A particle in a convex heptagon

The vertices are A(0, 0), B(3, 0), C(6, 2), D(7, 3), E(6, 6), F(3, 6) and G(1, 5). Bound the lowest eigenvalue λ of the continuum −∇² with hard walls.

Bounds are rounded outwards (lower ones down, upper ones up), and mean energies are rounded up. Gaps and errors come from the printed bounds.

Each side has a linear function d that vanishes on it, and a point's distance from it is d/|∇d|.

side | function | length | value at (3, 3) | length/distance
AB | d₁ = y | 3 | 3 | 1
BC | d₂ = 3y + 6 − 2x | √13 | 9 | 13/9
CD | d₃ = y + 4 − x | √2 | 4 | 1/2
DE | d₄ = 24 − 3x − y | √10 | 12 | 5/6
EF | d₅ = 6 − y | 3 | 3 | 1
FG | d₆ = x + 9 − 2y | √5 | 6 | 5/6
GA | d₇ = 5x − y | √26 | 12 | 13/6

The area is S = 30.5, the perimeter P = 21.517, and the last column adds up to Q = 7.7778. As 9d₂ + 13d₆ + d₇ = 171, the inradius is R ≤ 171/(9√13 + 13√5 + √26) ≤ 2.567. With j = 2.4048255… the first zero of J₀, the classical inequalities for convex regions give:

name | inequality | bound
Hersch | λ ≥ (π/2R)² | 0.3744
Makai | λ ≥ (πP/4S)² | 0.3070
Faber–Krahn | λ ≥ πj²/S | 0.5956
Pólya–Szegő | λ ≤ j²Q/2S | 0.7374
Pólya | λ ≤ (πP/2S)² | 1.229

Next, |∇ψ|² = (7/9)(∂xψ)² + (2/27)(∂xψ + 3∂yψ)² + (1/27)(2∂xψ − 3∂yψ)². The longest chords in these directions are (32/5)×(1, 0) (between D and (3/5, 3)), 2×(1, 3) (between F and (1, 0)) and (19/13)×(2, −3) (between G and (51/13, 8/13)). On a chord t×v, the squared derivative along v costs at least π²/t², so λ ≥ π²(175/9216 + 1/54 + 169/9747) ≥ 0.5413.

Barta's bound is the infimum of −∇²φ/φ for a positive φ. With φ = d₁^0.5 d₂^0.5 d₃^0.5 d₄^0.6 d₅^0.8 d₆^0.2 d₇^0.9 that ratio is

0.25/d₁² + 3.25/d₂² + 0.5/d₃² + 2.4/d₄² + 0.16/d₅² + 0.8/d₆² + 2.34/d₇² − 1.5/(d₁d₂) − 0.5/(d₁d₃) + 0.6/(d₁d₄) + 0.8/(d₁d₅) + 0.4/(d₁d₆) + 0.9/(d₁d₇) − 2.5/(d₂d₃) − 1.8/(d₂d₄) + 2.4/(d₂d₅) + 1.6/(d₂d₆) + 11.7/(d₂d₇) − 1.2/(d₃d₄) + 0.8/(d₃d₅) + 0.6/(d₃d₆) + 5.4/(d₃d₇) − 0.96/(d₄d₅) + 0.24/(d₄d₆) + 15.12/(d₄d₇) − 0.64/(d₅d₆) − 1.44/(d₅d₇) − 2.52/(d₆d₇).

Exact Bernstein coefficients on 20 triangles show it to be at least 0.501. At (3.7, 3.2), where d = (3.2, 8.2, 3.5, 9.7, 2.8, 6.3, 15.3), it is 0.5024. This bound is below Faber–Krahn's.

Crouzeix–Raviart elements prove λ₂ ≥ 1.37, so Temple's bound is mean − variance/(1.37 − mean). The trial states are d₁d₂d₃d₄d₅d₆d₇ times a polynomial. The mean energy and variance below belong to the polynomial that is best for Temple, and Rayleigh's upper bound has its own.

degree | terms | mean | variance | Temple | Rayleigh | gap/Rayleigh | time
0 | 1 | 0.8025 | 0.468 | no bound | 0.8025 | – | 9 ms
1 | 3 | 0.7448 | 0.3786 | 0.1392 | 0.7396 | 81% | 10 ms
2 | 6 | 0.7235 | 0.32847 | 0.2154 | 0.6877 | 69% | 20 ms
4 | 15 | 0.72921 | 0.26902 | 0.3093 | 0.6679 | 54% | 20 ms
6 | 28 | 0.7317 | 0.2173 | 0.3912 | 0.6621 | 41% | 40 ms
8 | 45 | 0.7405 | 0.181234 | 0.4525 | 0.6600 | 31% | 70 ms

Lehmann–Goerisch with 926 quintic finite-element functions gives 0.6581636 ≤ λ ≤ 0.6581642. Measured from the latter, Temple's error at degree 8 is about 110 times Rayleigh's. At C, with 168.7°, ψ grows as r^1.07, but these polynomials as r².